Choosing moments to bound the energy of a seven-site cluster with 12 bonds in the attractive Hubbard model

The seven sites have one orbital each, and the 12 bonds are 1–2–…–7, 1–5, 1–7, 2–5, 2–7, 3–6 and 4–7. The Hamiltonian is H = −t Σ hᵢⱼ + U Σ nᵢ↑nᵢ↓, where hᵢⱼ = Σσ (c†ᵢσ cⱼσ + h.c.) hops along a bond. Here t = −1 and U = −4, so energies are in units of |t|.

E₀ is the lowest energy of this finite lattice model with eight electrons. Which of 11 families of constraints raise a lower bound on it most?

Bounds are rounded outwards (lower ones down, upper ones up). Unless stated otherwise, gaps and percentages come from the printed numbers.

The one-electron levels are −3.070, −1.288, 0 (three times), 0.870 and 3.487, so eight free electrons leave an open shell, with four in the three orbitals at 0, at a total of −8.72. With the interaction, the best determinant found gives E₀ ≤ −20.3287, and a Lanczos vector of spin 0 over 1225 determinants gives E₀ ≤ −20.9473. Their difference, 0.6186, serves as the correlation energy.

A ground state makes the matrix ⟨A†B⟩ positive semidefinite for A, B in any list of operators, and has ⟨A†(Σnᵢ − 8)⟩ = 0, so the least ⟨H⟩ under these conditions is a lower bound. The first list has 1, cᵢσ, nᵢ, nᵢ↑nᵢ↓, cᵢ↑cᵢ↓, the spins Sᵢ and their adjoints. Averaging over spin rotations and the four permutations of the sites that preserve H leaves 92 unknown moments, and the bound is −24.7153, which up to rounding is the free value plus U for four pairs. No state has the optimal moments found. They make site 1 empty, single and double with probabilities p₀ = 0.457, p₁ = 0.000 and p₂ = 0.543, for which Cauchy–Schwarz limits √(⟨h₁₂⟩² + ⟨h₁₅⟩² + ⟨h₁₇⟩²) to √(8p₁)(√p₀ + √p₂) = 0.00, yet they have √(1.271² + 0.864² + 0.864²) = 1.76.

At site 1 the equations of motion are
  [c₁↑, H] = c₂↑ + c₅↑ + c₇↑ − 4n₁↓c₁↑,
  [n₁↓c₁↑, H] = −4n₁↓c₁↑ + (n₁↓c₂↑ − S⁻₁c₂↓ + c†₂↓c₁↑c₁↓) + (n₁↓c₅↑ − S⁻₁c₅↓ + c†₅↓c₁↑c₁↓) + (n₁↓c₇↑ − S⁻₁c₇↓ + c†₇↓c₁↑c₁↓).
They suggest some of these 11 candidates, each taken together with adjoints, spin-rotated images and i ↔ j:
- Hubbard operators: nᵢ↓cᵢ↑ on the 7 sites
- singlet pairs: cᵢ↑cⱼ↓ − cᵢ↓cⱼ↑ on the 12 bonds
- triplet pairs: cᵢ↑cⱼ↑ on the 12 bonds
- spin-dressed electrons: Sᶻᵢcⱼ↑ + S⁻ᵢcⱼ↓ on the 12 bonds
- charge-dressed electrons: nᵢcⱼ↑ on the 12 bonds
- pair-dressed holes: c†ⱼ↓cᵢ↑cᵢ↓ on the 12 bonds
- exchange operators: Sᵢ·Sⱼ on the 12 bonds
- distant charge dressings: nᵢcₖ↑ on the 9 pairs i, k two bonds apart
- distant pair dressings: c†ₖ↓cᵢ↑cᵢ↓ on the 9 pairs i, k two bonds apart
- three-site density matrices: ρ ⪰ 0 on the 26 connected triples
- stationarity conditions: ⟨[H, A†B]⟩ = 0, true of any eigenstate, for A and B of the form cᵢ↑ or nᵢ↓cᵢ↑

Each round tries every candidate left. The table gives the share of the remaining gap that it closes, and the best is kept. A row ends when its family is kept. We stop after six rounds. Figures for sets whose bounds aren't printed use unrounded values.

candidate | round 1 | round 2 | round 3 | round 4 | round 5 | round 6
Hubbard operators | 78%
singlet pairs | 0% | 0% | 2% | 0.5% | 0.1% | 0%
triplet pairs | 0% | 0% | <0.1% | 0% | 0% | 0%
spin-dressed electrons | 41% | 8% | 21% | 21% | 23% | 20%
charge-dressed electrons | 0% | 25% | 21% | 60%
pair-dressed holes | 0% | 9% | 30%
exchange operators | 0% | 0% | 4% | 1% | 0.4% | <0.1%
distant charge dressings | 0% | 22% | 8% | 21% | 25% | 32%
distant pair dressings | 0% | 19% | 17% | 14% | 28%
three-site density matrices | 63% | 46%
stationarity conditions | 0% | 1% | 3% | 4% | 6% | 3%

round | added | moments | largest block | seconds for the kept set | E₀ ≥ | gap/correlation energy
1 | Hubbard operators | 126 | 10 | 0.05 | −21.7624 | 132%
2 | three-site density matrices | 812 | 10 | 0.7 | −21.3842 | 71%
3 | pair-dressed holes | 867 | 22 | 0.5 | −21.2514 | 49%
4 | charge-dressed electrons | 996 | 34 | 2.2 | −21.0685 | 20%
5 | distant pair dressings | 1209 | 44 | 2.5 | −21.0351 | 14%
6 | distant charge dressings | 1297 | 49 | 2.0 | −21.0070 | 9.7%

The charge-dressed electrons work together with the Hubbard operators: they raise the bound by under 0.001 in round 1, but by 0.204 in round 2. Once the Hubbard operators are in, the gain from three-site density matrices falls from 2.360 to 0.3782. Leaving one family out of the final set multiplies its gap by 1.64 (Hubbard operators), 1.06 (three-site density matrices), 1.98 (pair-dressed holes), 2.7 (charge-dressed electrons), 1.53 (distant pair dressings) and 1.47 (distant charge dressings).

Here are some uncertified moments of the optima found, beside the symmetry-averaged trial state's. Spin correlations are left out where the energy needn't fix them yet.

moment | round 1 | round 2 | round 6 | trial state
⟨n₁⟩ | 1.094 | 1.136 | 1.131 | 1.124
⟨n₂⟩ | 1.246 | 1.283 | 1.292 | 1.296
⟨n₃⟩ | 0.988 | 0.966 | 1.063 | 1.146
⟨n₄⟩ | 1.101 | 1.024 | 0.887 | 0.780
⟨n₅⟩ | 1.236 | 1.284 | 1.370 | 1.437
⟨n₁↑n₁↓⟩ | 0.452 | 0.459 | 0.451 | 0.444
⟨n₂↑n₂↓⟩ | 0.533 | 0.540 | 0.537 | 0.536
⟨n₃↑n₃↓⟩ | 0.418 | 0.413 | 0.451 | 0.494
⟨n₄↑n₄↓⟩ | 0.491 | 0.446 | 0.374 | 0.322
⟨n₅↑n₅↓⟩ | 0.544 | 0.557 | 0.597 | 0.630
⟨h₁₂⟩ | −0.981 | −1.049 | −1.064 | −1.107
⟨h₁₅⟩ | −0.755 | −0.751 | −0.713 | −0.699
⟨h₂₃⟩ | −0.545 | −0.512 | −0.391 | −0.342
⟨h₂₅⟩ | −0.573 | −0.547 | −0.585 | −0.596
⟨h₃₄⟩ | −0.776 | −0.757 | −0.754 | −0.753
⟨S₁·S₂⟩ | – | −0.075 | −0.074 | −0.080
⟨S₁·S₅⟩ | – | −0.052 | −0.046 | −0.040
⟨S₂·S₃⟩ | – | −0.023 | −0.021 | −0.014
⟨S₂·S₅⟩ | – | −0.026 | −0.037 | −0.031

The mean occupations per one-electron orbital, each rounded on its own, are:

level | round 1 | round 2 | round 6 | trial state
−3.070 | 1.969 | 1.942 | 1.913 | 1.906
−1.288 | 1.822 | 1.866 | 1.833 | 1.836
0.000 | 1.249 | 1.229 | 1.239 | 1.237
0.870 | 0.416 | 0.425 | 0.426 | 0.429
3.487 | 0.047 | 0.081 | 0.111 | 0.117

With the multipliers checked in interval arithmetic, the families kept give −21.0070 ≤ E₀ ≤ −20.9473. For other values of U, here is the bracket with the first list and Hubbard operators, and the share of it that one more family closes.

U | −8 | −2 | 1 | 2 | 4 | 8 | 16
E₀ ≤ | −35.207 | −14.477 | −6.762 | −5.030 | −2.013 | 3.126 | 12.013
E₀ ≥ | −36.141 | −14.998 | −7.169 | −5.751 | −3.175 | 1.522 | 10.219
singlet pairs | 0% | 0% | 0% | 0% | 0% | 0% | 0%
triplet pairs | 0% | 0% | 0% | 0% | 0% | 0% | 0%
spin-dressed electrons | 7% | 14% | 67% | 64% | 62% | 60% | 58%
charge-dressed electrons | 27% | 25% | 15% | 12% | 11% | 13% | 20%
pair-dressed holes | 10% | 11% | 8% | 5% | 3% | 3% | 2%
exchange operators | 0% | 0% | 0% | 0% | 0% | 0% | 0%
distant charge dressings | 17% | 25% | 18% | 17% | 17% | 17% | 18%
distant pair dressings | 14% | 21% | 23% | 19% | 14% | 10% | 6%
three-site density matrices | 54% | 46% | 55% | 49% | 48% | 52% | 59%
stationarity conditions | 1% | 0.4% | 0.3% | 0.3% | 0.1% | 0.1% | 0.1%